Raising a lower bound with many small moment matrices: 6 electrons in 7 orbitals of Si₅ as a straight chain with spacing 3.10 Å

Si₅, as a straight chain with spacing 3.10 Å. It lies along z. We keep 6 electrons in 7 localized RHF/6-31G orbitals, and freeze the other 64. Filled in the mean field: 1 = s(Si4), 2 = πx(Si4–Si5), 3 = πy(Si4–Si5). Empty: 4 = px(Si3), 5 = πx*(Si4–Si5), 6 = πy*(Si4–Si5), 7 = pz(Si5).

Let a_p and b_p remove an up and a down electron from orbital p, and E_pq = a_p†a_q + b_p†b_q. Then H = Σ h_pq E_pq + ½ Σ (pq|rs) (E_pq E_rs − δ_qr E_ps) is defined by these rounded integrals, with h_pq = h_qp and (pq|rs) = (qp|rs) = (rs|pq). Any others are set to zero. That can drop small repulsion integrals, apart from their mean field, which we add to h. With that and the rounding, this H is only a model of the active space. Energies are in millihartree.
h11 = −1899, h22 = −1335, h33 = −1335, h44 = −865, h55 = −1359, h66 = −1359, h77 = −1258, h17 = −58, h24 = 123, h25 = −150, h36 = −150, h45 = 39
(11|11) = 407, (11|22) = 251, (11|33) = 251, (11|44) = 158, (11|55) = 272, (11|66) = 272, (11|77) = 197, (22|22) = 229, (22|33) = 212, (22|44) = 138, (22|55) = 245, (22|66) = 226, (22|77) = 231, (33|33) = 229, (33|44) = 133, (33|55) = 226, (33|66) = 245, (33|77) = 231, (44|44) = 317, (44|55) = 128, (44|66) = 125, (44|77) = 99, (55|55) = 271, (55|66) = 247, (55|77) = 255, (66|66) = 271, (66|77) = 255, (77|77) = 370
(12|12) = 34, (13|13) = 34, (14|14) = 4, (15|15) = 40, (16|16) = 40, (17|17) = 14, (23|23) = 9, (24|24) = 22, (25|25) = 91, (26|26) = 9, (27|27) = 10, (34|34) = 2, (35|35) = 9, (36|36) = 91, (37|37) = 10, (45|45) = 8, (56|56) = 12, (57|57) = 12, (67|67) = 12
(11|17) = 40, (11|24) = −31, (11|25) = 90, (11|36) = 90, (11|45) = −30, (22|17) = 5, (22|24) = −28, (22|25) = 2, (22|36) = 2, (22|45) = −3, (33|17) = 5, (33|24) = −24, (33|25) = 2, (33|36) = 2, (33|45) = −3, (44|17) = 9, (44|24) = 49, (44|25) = 31, (44|36) = 31, (44|45) = −10, (55|17) = 6, (55|24) = −36, (55|25) = −2, (55|36) = −2, (55|45) = −3, (66|17) = 6, (66|24) = −31, (66|25) = −2, (66|36) = −2, (66|45) = −2, (77|17) = −27, (77|24) = −39, (77|25) = −72, (77|36) = −72, (77|45) = 17
(12|14) = −11, (12|15) = 36, (12|57) = 10, (13|16) = 36, (13|67) = 10, (14|15) = −12, (14|57) = −3, (15|27) = 5, (15|47) = −3, (15|57) = 8, (16|37) = 5, (16|67) = 8, (17|25) = 28, (17|36) = 28, (17|45) = −8, (23|34) = −2, (23|56) = 10, (24|25) = 7, (24|36) = 7, (25|36) = 74, (25|45) = −26, (26|35) = 9, (26|46) = −2, (27|47) = −3, (27|57) = −8, (34|56) = −3, (35|46) = −2, (36|45) = −21, (37|67) = −8, (47|57) = 2

E₀ is the lowest energy of this finite-basis H for 6 electrons with total spin 0. ⟨H⟩ is linear in the moments γ_pq = ⟨E_pq⟩ and Γ(pq|rs) = ⟨E_pq E_rs⟩ − δ_qr γ_ps, the spin-free one- and two-electron reduced density matrices (RDMs). As H is real, we can take the state to be real, with γ_pq = γ_qp and Γ(pq|rs) = Γ(rs|pq) = Γ(qp|sr). Minimizing ⟨H⟩ over all values of the moments that meet a chosen set of necessary conditions is a semidefinite program, and gives a lower bound (the variational 2-RDM method, or bootstrap).

Our operators are the excitations E_pq, the triplet excitations M_pq = √6 b_p†a_q, the singlet pairs S_pq = b_q a_p + b_p a_q, the triplet pairs T_pq = √6 a_q a_p, the hole pairs S† and T†, and c_p = √2 a_p and c†. The square roots only clear fractions. Averaging a state over all directions of its spin leaves γ and Γ unchanged, so we always do so, for trial states too. Then γ and Γ determine the averages of our operators' products. Normal ordering gives
⟨E_pq†E_rs⟩ = δ_pr γ_qs + Γ(qp|rs)
⟨S_pq†S_rs⟩ = Γ(pr|qs) + Γ(ps|qr)
⟨T_pq†T_rs⟩ = Γ(pr|qs) − Γ(ps|qr)
For holes, add 2δ_pq w_rs + 2δ_rs w_pq − δ_ps w_rq − δ_rq w_ps to each Γ(pq|rs), where w = δ − γ.

The N-representability conditions that we impose are:
- Sum rules, two for the number of electrons and one for the total spin: Σ γ_pp = 6, Σ_r Γ(pq|rr) = 5γ_pq and Σ_r Γ(pr|rq) = −γ_pq.
- Box bounds: 0 ≤ γ_pp ≤ 2, 0 ≤ Γ(pp|qq) ≤ 4, and any other γ is within ±1 and Γ within ±2.
- ⟨A†A⟩ ≥ 0 for each single operator A above.
- The square O†O has ⟨O†O⟩ ≥ 0 for every real combination O of the operators in a chosen basis, so that their moment matrix ⟨A†B⟩ is positive semidefinite. It has a block for each type of operator, and the constant 1 counts as type E. Complete blocks give the P (S, T), Q (S†, T†) and G (E, M) conditions.

This H is small enough to diagonalize, so we do that first. To make a trial state, we take the main kets of the exact lowest state, and optimize and round their amplitudes. This trial state, which we don't normalize, gives an upper bound. In its kets, pq creates the singlet pair a_p†b_q† + a_q†b_p†, and pp creates a_p†b_p†.
ψ = 100|11 22 33⟩ − 47|11 33 55⟩ − 45|11 22 66⟩ + 27|11 55 66⟩ + 24|11 23 56⟩ − 10|11 33 45⟩ + 6|11 23 46⟩ + 6|11 25 36⟩ + 6|11 45 66⟩ − 4|11 33 44⟩ − 4|17 22 33⟩ − 3|11 24 33⟩ + 3|12 33 57⟩ + 3|13 22 67⟩ − 3|22 33 55⟩ − 3|22 33 66⟩ + 2|11 24 36⟩ − 2|11 25 33⟩ + 2|11 44 66⟩ + 2|17 25 66⟩ + 2|17 36 55⟩ + 2|17 55 66⟩ + 2|22 33 45⟩ + |12 36 57⟩ − |16 25 37⟩ + |16 37 55⟩ − |17 22 36⟩ − |17 25 33⟩ − |22 33 77⟩ − |22 45 66⟩ − |24 33 55⟩
Its energy is U ≈ −5688.858. The orbitals hold 1.99, 1.51, 1.56, 0.03, 0.47, 0.45 and 0.01 electrons, each rounded separately. By the gap we mean U minus the lower bound, and by a gain or loss a rise or fall of the lower bound. We also solve with complete blocks beforehand, and use that bound and E₀ to judge our progress and decide when to stop.

We start with these operators in the basis:
Complete blocks: S, T
The bound is then −6374.

Small matrices are cheaper than large ones, so instead of enlarging that basis we now choose small sets of operators of one type, and require each set's own moment matrix to be positive semidefinite. Sets may overlap. A step can start a new set, extend one, or merge two, and its cost is the number of new entries below the diagonal. At each step we look for moves that would rule out the current minimizer, and shortlist them by cheap estimates that use ψ. We try each candidate by solving again, and keep the one that gains most for its cost. Those that we show or work through are picked afterwards: the best of each sort of move, and a random sample of the others. Choices are made before rounding, and ties or very near ties are broken arbitrarily. Gains, losses and computed bounds follow from the rounded gaps, so a very small gain or loss shows as zero. Moments, matrix entries, weights and other diagnostics are each rounded from unrounded values, so they can disagree in the last digits, or show as zero when small. Numbers are computed in floating point unless they are called proved. Proved bounds are rounded outwards, and the windows between them come from the printed numbers. By the minimizer we mean the optimal moments, taken near their analytic centre if they aren't unique.

Steps 1 to 3, showing only what we keep:
step | gap | choice | cost | gain
1 | 685 | start {S11†, S17†} | 1 | 59
2 | 626 | start {S12†, S15†} | 1 | 22
3 | 604 | start {S13†, S16†} | 1 | 59

Step 4. The gap is 545. We try 21 candidates, and show 4.
The off-diagonal moments that lower the minimizer's energy most, relative to ψ, are Γ(11|25) = −0.96 (−0.01 in ψ; coefficient 180 in ⟨H⟩, counting every term with this moment), Γ(25|77) = 1.03 (0.00 in ψ; coefficient −144 in ⟨H⟩), Γ(36|77) = 0.96 (0.00 in ψ; coefficient −144 in ⟨H⟩) and Γ(17|25) = −1.40 (−0.08 in ψ; coefficient 56 in ⟨H⟩).
The minimizer has Γ(25|77) = 1.03 (0.00 in ψ; coefficient −144 in ⟨H⟩), Γ(25|52) = −0.79 (−0.09 in ψ; coefficient 91 in ⟨H⟩), γ55 = 0.79, γ77 = 1.02 and Γ(77|77) = 0.04. For O = E25 − 0.6 E77,
⟨O†O⟩ = [γ55 + Γ(25|52)] + 0.36[γ77 + Γ(77|77)] − 1.2Γ(25|77) = 0.00 + 0.38 − 1.24 = −0.86, against 0.38 in ψ.
candidate | a violated O | ⟨O†O⟩ | in ψ | cost | gain
start {E17, E52, E63} | E17 + 0.9 E52 + 0.8 E63 | −3.4 | 2.0 | 3 | 24
start {E25, E77} | E25 − 0.6 E77 | −0.86 | 0.38 | 1 | 6
start {M13, M31} | M13 − 0.8 M31 | −1.8 | 0.94 | 1 | 1
start {S17†, S77†} | S77† − 0.9 S17† | −1.7 | 3.8 | 1 | 11
We start {S17†, S77†}.

The dual solution is a certificate: it writes ⟨H⟩ as the bound plus nonnegative terms, such as weighted squares. A term's slack is its value in ψ, so the slacks add up to the gap and show where the bound, or ψ, falls short. In a tight certificate, an operator's square can therefore have a large weight only if the operator nearly annihilates ψ. A certificate's split into squares isn't unique, so squares that we quote in different places can come from different splits.

Step 5. The gap is 534. We try 22 candidates, and show 5.
Slack in each block or other part of the certificate, leaving out any that rounds to zero: single operators 2, S 181, S† 34, T 317.
Terms with most slack, taking at most one from each block: the square of T56 + 0.92 T23 + 0.91 T35 − 0.91 T26 + … with weight 33 has 210; the square of S36 + 0.98 S25 + 0.63 S11 + 0.59 S66 + … with weight 26 has 53.
candidate | a violated O | ⟨O†O⟩ | in ψ | cost | gain
start {E17, E52} | E52 + 0.7 E17 | −0.72 | 1.3 | 1 | 1
start {E25, E36, E52} | E25 + 0.9 E36 + 0.9 E52 | −3.3 | 0.53 | 3 | 29
start {E36, E71} | E36 + 0.5 E71 | −0.83 | 0.77 | 1 | 2
start {M13, M37, M67} | M37 + 0.8 M13 + 0.7 M67 | −4.5 | 0.02 | 3 | 5
start {T13†, T16†} | T16† + 0.6 T13† | −0.73 | 0.028 | 1 | 0
We start {E25, E36, E52}.

Step 6. The gap is 505. We try 21 candidates, and show 7.
candidate | a violated O | ⟨O†O⟩ | in ψ | cost | gain
add E63 to {E25, E36, E52} | E36 + E63 + 0.8 E25 | −1.2 | 0.62 | 3 | 17
add E77 to {E25, E36, E52} | E77 − 0.8 E25 − 0.7 E52 | −1.9 | 0.17 | 3 | 66
start {M12, M15} | M12 − 0.9 M15 | −4.1 | 0.02 | 1 | 10
start {M14, M15} | M14 + M15 | −1.1 | 0.01 | 1 | 2
start {M15, M72} | M15 − 0.9 M72 | −2.3 | 3.3 | 1 | 5
start {M27, M51} | M27 − 0.6 M51 | −1.4 | 1.4 | 1 | 2
start {T12†, T15†} | T15† + 0.8 T12† | −1.9 | 0.03 | 1 | 5
We add E77 to {E25, E36, E52}.

Step 7. The gap is 439. We try 19 candidates, and show 6.
candidate | a violated O | ⟨O†O⟩ | in ψ | cost | gain
add E11 to {E25, E36, E52, E77} | E36 − 0.9 E77 + 0.6 E11 | −1.4 | 1.8 | 4 | 53
start {E12, E21} | E12 + 0.7 E21 | −1.1 | 0.27 | 1 | 1
start {E17, E36, E63} | E17 + E63 + 0.5 E36 | −1.7 | 0.77 | 3 | 11
start {M12, M21} | M12 − 0.7 M21 | −3.4 | 0.79 | 1 | 3
start {S11†, S36†} | S11† + 0.8 S36† | −0.71 | 0.021 | 1 | 4
start {T13†, T16†} | T16† + 0.8 T13† | −2.7 | 0.03 | 1 | 12
We add E11 to {E25, E36, E52, E77}.

Step 8. The gap is 386. We try 18 candidates, and show 7.
Slack by part: single operators 4, E 35, S 131, S† 7, T 209.
Terms with most slack: the square of T56 + 0.94 T35 + 0.93 T23 − 0.92 T26 + … with weight 23 has 148; the square of S36 + 0.97 S25 + 0.89 S11 + 0.6 S66 + … with weight 20 has 68; the square of E77 − 0.89 E36 − 0.59 E25 − 0.57 E52 + … with weight 49 has 35.
Off the diagonal, the energy is lowered most by Γ(11|36) = −0.99 (0.01 in ψ; coefficient 180 in ⟨H⟩), γ25 = 0.27 (0.00 in ψ; coefficient −300 in ⟨H⟩), γ24 = −0.27 (−0.03 in ψ; coefficient 246 in ⟨H⟩) and Γ(12|12) = −1.44 (0.01 in ψ; coefficient 34 in ⟨H⟩).
The minimizer has Γ(13|61) = 0.85 (−0.01 in ψ; coefficient 72 in ⟨H⟩), γ33 = 1.01 (1.56 in ψ), γ36 = −0.08, γ66 = 0.85, Γ(13|31) = −1.01 and Γ(16|61) = −0.85. For O = E13 − E16,
⟨O†O⟩ = [γ33 + Γ(13|31)] + [γ66 + Γ(16|61)] − 2[γ36 + Γ(13|61)] = 0.00 + 0.00 − 1.54 = −1.54, against 0.02 in ψ.
candidate | a violated O | ⟨O†O⟩ | in ψ | cost | gain
add E71 to {E11, E25, E36, E52, E77} | E25 + 0.8 E71 + 0.6 E36 + 0.5 E52 | −1.3 | 1.3 | 5 | 33
add S36† to {S11†, S17†} | S11† + 0.8 S36† | −1.1 | 0.02 | 2 | 12
start {E13, E16} | E13 − E16 | −1.5 | 0.02 | 1 | 5
start {M12, M21} | M12 − 0.8 M21 | −5.4 | 1.0 | 1 | 9
start {M13, M16} | M13 − M16 | −1.7 | 0.02 | 1 | 4
start {M13, M37} | M13 + 0.7 M37 | −1.6 | 0.03 | 1 | 3
start {S11†, S22†} | S11† + 0.8 S22† | −3.5 | 0.52 | 1 | 11
We start {S11†, S22†}.

Step 9. The gap is 375. We try 20 candidates, and show 5.
The minimizer has Γ(11|36) = −0.95 (0.01 in ψ; coefficient 180 in ⟨H⟩) and Γ(13|61) = 0.80 (−0.01 in ψ; coefficient 72 in ⟨H⟩). For A = T13† and B = T16†,
⟨A†A⟩ = 6 − 3γ11 − 3γ33 + Γ(11|33) − Γ(13|31) = 0.26
⟨A†B⟩ = −3γ36 + Γ(11|36) − Γ(13|61) = −1.58, ⟨B†B⟩ = 6 − 3γ11 − 3γ66 + Γ(11|66) − Γ(16|61) = 0.26
So O = A + B has ⟨O†O⟩ = −2.6, against 0.03 in ψ.
candidate | a violated O | ⟨O†O⟩ | in ψ | cost | gain
add E71 to {E11, E25, E36, E52, E77} | E25 + 0.9 E36 + 0.9 E71 + 0.8 E52 | −1.7 | 1.9 | 5 | 32
add S36† to {S11†, S22†} | S11† + 0.9 S36† | −1.2 | 0.02 | 2 | 10
start {E13, E16} | E13 − E16 | −1.5 | 0.02 | 1 | 1
start {S11†, S36†} | S11† + 0.9 S36† | −1.2 | 0.02 | 1 | 9
start {T13†, T16†} | T13† + T16† | −2.6 | 0.03 | 1 | 1
We start {S11†, S36†}.

Step 10. The gap is 366. We try 20 candidates, and show 8.
candidate | a violated O | ⟨O†O⟩ | in ψ | cost | gain
add E17 to {E11, E25, E36, E52, E77} | E17 + 0.7 E52 + 0.6 E25 | −1.4 | 0.22 | 5 | 34
add S25† to {S11†, S17†} | S11† + 0.8 S25† | −1.3 | 0.03 | 2 | 14
add S14† to {S12†, S15†} | S12† − S14† | −0.82 | 0.022 | 2 | 10
add S25† to {S11†, S22†} | S11† + 0.8 S25† | −1.3 | 0.03 | 2 | 16
start {E17, E52} | E17 + 0.6 E52 | −0.54 | 0.43 | 1 | 4
start {M12, M27} | M12 + 0.7 M27 | −1.3 | 0.03 | 1 | 1
start {S11†, S25†} | S11† + 0.8 S25† | −1.3 | 0.03 | 1 | 11
start {S14†, S15†} | S14† − S15† | −0.65 | 0.020 | 1 | 8
We start {S11†, S25†}.

Step 11. The gap is 355. We try 22 candidates, and show 5.
The minimizer has γ45 = −0.07 (0.10 in ψ; coefficient 78 in ⟨H⟩) and Γ(11|45) = 0.34 (0.21 in ψ; coefficient −60 in ⟨H⟩). For A = S14† and B = S15†,
⟨A†A⟩ = 2 − γ11 − γ44 + Γ(11|44) + Γ(14|41) = 0
⟨A†B⟩ = −γ45 + Γ(11|45) + Γ(14|51) = 0.36, ⟨B†B⟩ = 2 − γ11 − γ55 + Γ(11|55) + Γ(15|51) = 0
So O = A − B has ⟨O†O⟩ = −0.72, against 0.020 in ψ.
candidate | a violated O | ⟨O†O⟩ | in ψ | cost | gain
add E71 to {E11, E25, E36, E52, E77} | E25 + 0.9 E36 + 0.9 E71 + 0.8 E52 | −1.6 | 1.9 | 5 | 35
start {M13, M16, M37} | M13 + 0.7 M37 − 0.6 M16 | −2.7 | 0.02 | 3 | 6
start {S12†, S14†} | S12† − S14† | −0.82 | 0.022 | 1 | 5
start {S14†, S15†} | S14† − S15† | −0.72 | 0.020 | 1 | 9
start {T13†, T16†} | T13† + T16† | −2.0 | 0.03 | 1 | 1
We start {S14†, S15†}.

Step 12. The gap is 346. We try 20 candidates, and show 7.
candidate | a violated O | ⟨O†O⟩ | in ψ | cost | gain
add E71 to {E11, E25, E36, E52, E77} | E25 + 0.9 E36 + 0.9 E71 + 0.8 E52 | −1.7 | 1.9 | 5 | 40
start {E17, E52, E63} | E17 + 0.6 E63 + 0.5 E52 | −1.1 | 0.80 | 3 | 19
start {M12, M27} | M12 + 0.7 M27 | −1.4 | 0.03 | 1 | 1
start {M13, M37} | M13 + 0.8 M37 | −1.8 | 0.03 | 1 | 4
start {M16, M67} | M16 − 0.8 M67 | −1.6 | 0.03 | 1 | 3
start {T13†, T16†} | T13† + T16† | −3.3 | 0.03 | 1 | 4
start {T13†, T67†} | T13† − 0.5 T67† | −0.59 | 1.1 | 1 | 3
We add E71 to {E11, E25, E36, E52, E77}.

Step 13. The gap is 306. We try 20 candidates, and show 6.
The minimizer has Γ(16|16) = −0.78 (−0.03 in ψ; coefficient 40 in ⟨H⟩), γ66 = 1.08 (0.45 in ψ), γ11 = 1.91, Γ(11|11) = 1.90 and Γ(66|66) = 1.08. For O = S11† + 0.6 S66†,
⟨O†O⟩ = [4 − 4γ11 + 2Γ(11|11)] + 0.36[4 − 4γ66 + 2Γ(66|66)] + 2.4Γ(16|16) = 0.16 + 0.66 − 1.87 = −1.05, against 1.0 in ψ.
candidate | a violated O | ⟨O†O⟩ | in ψ | cost | gain
merge {S11†, S22†} and {S11†, S25†} | S11† + 0.8 S25† + 0.5 S22† | −0.63 | 0.22 | 1 | 7
add E63 to {E11, E25, E36, E52, E71, E77} | E63 + 0.9 E36 + 0.6 E11 | −1.7 | 2.0 | 6 | 49
add S37† to {S13†, S16†} | S16† + 0.5 S37† | −0.32 | 0.10 | 2 | 7
add S55† to {S11†, S22†} | S11† + 0.5 S55† + 0.4 S22† | −0.90 | 0.23 | 2 | 7
add S66† to {S11†, S22†} | S11† + 0.6 S66† | −1.1 | 1.0 | 2 | 3
start {E13, E16} | E13 − E16 | −2.3 | 0.02 | 1 | 10
We start {E13, E16}.

Step 14. The gap is 295.6. We try 20 candidates, and show 6.
The minimizer has Γ(12|12) = −0.33 (0.01 in ψ; coefficient 34 in ⟨H⟩) and Γ(12|15) = −0.20 (0.00 in ψ; coefficient 72 in ⟨H⟩). For A = S11†, B = S25† and C = S22†,
⟨A†A⟩ = 4 − 4γ11 + 2Γ(11|11) = 0.23
⟨A†B⟩ = 2Γ(12|15) = −0.40, ⟨B†B⟩ = 2 − γ22 − γ55 + Γ(22|55) + Γ(25|52) = 0.71
⟨A†C⟩ = 2Γ(12|12) = −0.66, ⟨B†C⟩ = −2γ25 + 2Γ(22|25) = −0.74, ⟨C†C⟩ = 4 − 4γ22 + 2Γ(22|22) = 1.93
So O = A + 0.7B + 0.5C has ⟨O†O⟩ = −0.68, against 0.21 in ψ.
candidate | a violated O | ⟨O†O⟩ | in ψ | cost | gain
merge {S11†, S22†} and {S11†, S25†} | S11† + 0.7 S25† + 0.5 S22† | −0.68 | 0.21 | 1 | 8.2
add E63 to {E11, E25, E36, E52, E71, E77} | E63 + 0.7 E71 + 0.6 E36 + 0.5 E25 | −1.4 | 1.7 | 6 | 44.3
start {E12, E15} | E12 − E15 | −1.0 | 0.02 | 1 | 6.7
start {E17, E36} | E17 + 0.7 E36 | −1.0 | 0.24 | 1 | 7.5
start {S12†, S14†} | S12† − S14† | −0.78 | 0.022 | 1 | 3.1
start {S16†, S37†} | S16† + 0.5 S37† | −0.36 | 0.10 | 1 | 4.5
We merge {S11†, S22†} and {S11†, S25†}.

Step 15. The gap is 287.4. We try 22 candidates, and show 7.
Terms with most slack: the square of T56 + 0.94 T35 + 0.9 T23 − 0.89 T26 + … with weight 15 has 98; the square of E77 − 0.93 E36 − 0.78 E25 − 0.78 E52 + … with weight 54 has 63; the square of S66 + 0.97 S33 + 0.65 S11 + 0.62 S55 + … with weight 18 has 41.
Off the diagonal, the energy is lowered most by γ25 = 0.24 (0.00 in ψ; coefficient −300 in ⟨H⟩), Γ(17|63) = −1.20 (0.04 in ψ; coefficient 56 in ⟨H⟩) and Γ(11|36) = −0.34 (0.01 in ψ; coefficient 180 in ⟨H⟩).
The minimizer has Γ(11|22) = 1.25 (3.00 in ψ) and Γ(12|41) = 0.43 (0.03 in ψ; coefficient −22 in ⟨H⟩). For A = S12† and B = S14†,
⟨A†A⟩ = 2 − γ11 − γ22 + Γ(11|22) + Γ(12|21) = 0.03
⟨A†B⟩ = −γ24 + Γ(11|24) + Γ(12|41) = 0.47, ⟨B†B⟩ = 2 − γ11 − γ44 + Γ(11|44) + Γ(14|41) = 0.01
So O = A − B has ⟨O†O⟩ = −0.90, against 0.022 in ψ.
candidate | a violated O | ⟨O†O⟩ | in ψ | cost | gain
merge {S12†, S15†} and {S14†, S15†} | S12† − S14† | −0.90 | 0.022 | 1 | 3.4
add E63 to {E11, E25, E36, E52, E71, E77} | E63 + 0.6 E36 + 0.6 E71 | −0.88 | 1.5 | 6 | 41.5
start {E12, E15} | E12 − E15 | −1.0 | 0.02 | 1 | 5.1
start {E17, E36} | E17 + 0.7 E36 | −1.0 | 0.24 | 1 | 8.2
start {E17, E36, E52} | E17 + 0.7 E36 + 0.4 E52 | −1.4 | 0.30 | 3 | 12.2
start {M11, M24} | M11 + M24 | −1.3 | 0.10 | 1 | 2.4
start {S11†, S66†} | S11† + 0.7 S66† | −1.5 | 1.3 | 1 | 0.9
We start {E17, E36}.

Steps 16 to 30, showing only what we keep:
step | gap | choice | cost | gain
16 | 279.2 | start {E12, E15} | 1 | 5.9
17 | 273.3 | add E63 to {E11, E25, E36, E52, E71, E77} | 6 | 47.9
18 | 225.4 | merge {S12†, S15†} and {S14†, S15†} | 1 | 10.8
19 | 214.6 | start {T14†, T15†} | 1 | 8.0
20 | 206.6 | start {M15, M51} | 1 | 5.5
21 | 201.1 | add S33† to {S11†, S36†} | 2 | 9.1
22 | 192.0 | start {E12, E57} | 1 | 4.6
23 | 187.4 | add S66† to {S11†, S33†, S36†} | 3 | 10.6
24 | 176.8 | start {E17, E52} | 1 | 4.0
25 | 172.8 | merge {E17, E36} and {E11, E25, E36, E52, E63, E71, E77} | 6 | 19.0
26 | 153.8 | start {E44, E77} | 1 | 2.7
27 | 151.1 | start {T13†, T16†} | 1 | 3.0
28 | 148.1 | add E45 to {E11, E17, E25, E36, E52, E63, E71, E77} | 8 | 17.3
29 | 130.8 | add S55† to {S11†, S22†, S25†} | 3 | 10.3
30 | 120.5 | merge {E44, E77} and {E11, E17, E25, E36, E45, E52, E63, E71, E77} | 8 | 11.2

We stop here to keep the program small. We end with 14 sets and 70 entries, for which the bound is −5798.2 and the gap is 109.3:
set | loss if removed
E13, E16 | 8.6
E12, E15 | 36.3
E12, E57 | 1.4
E17, E52 | 0.0
E11, E17, E25, E36, E44, E45, E52, E63, E71, E77 | 409
M15, M51 | 0.0
S11†, S17† | 8.1
S13†, S16† | 60.3
S17†, S77† | 0.0
S12†, S14†, S15† | 134.8
S11†, S33†, S36†, S66† | 60.5
S11†, S22†, S25†, S55† | 57.3
T14†, T15† | 0.2
T13†, T16† | 0.8
Merging all the sets of each type would take 203 entries and leave a gap of 94.4.

Completing every block, which gives all of P, Q and G, would leave a gap of 9.86. Adding the T1 and T2 conditions as well, ⟨O†O + OO†⟩ ≥ 0 for every cubic O, would leave 3.22.

The sum-of-squares certificate for the conditions that we chose, rounded to rational numbers and verified in exact arithmetic, proves E₀ ≥ −5798.2. These are some of its main squares:
weight | operator | slack
57 | E77 − 0.84 E36 − 0.78 E25 − 0.61 E52 + … | 19
32 | S25 − 0.38 S45 − 0.32 S55 + 0.3 S36 + … | 4
27 | S56 + 0.53 S23 − 0.27 S34 − 0.27 S26 + … | 1
24 | S36 − 0.42 S66 − 0.31 S33 + 0.24 S17 + … | 1
15 | S26 + 0.84 S35 − 0.26 S46 + 0.1 S34 + … | 1
10 | S66 + 0.65 S17 + 0.49 S33 + 0.4 S55 + … | 1
To see why E25 and E52 go together, note that E25|11 33 55⟩ = E52|11 22 33⟩. These kets have amplitudes −47 and 100 in ψ, so they cancel in E25 + 0.47 E52. Its square averages to 0.051 in ψ, against 0.38 for E25 alone.
Since S45 takes an electron from the nearly empty px(Si3), it nearly annihilates ψ, and its square averages to only 0.032 there.
Note that S56|11 23 56⟩ = −2 S23|11 22 33⟩ and S56|11 25 36⟩ = S23|11 22 33⟩. In ψ, |11 23 56⟩, |11 25 36⟩ and |11 22 33⟩ have amplitudes 24, 6 and 100, so they cancel in S56 + 0.42 S23. Its square averages to 0.013 in ψ, against 0.29 for S56 alone.

With the trial state, we have proved −5798.2 ≤ E₀ ≤ −5688.8, a window of 109.4. Our earlier diagonalization gave E₀ ≈ −5690.5, so the lower bound is off by 107.7 and the upper by 1.7.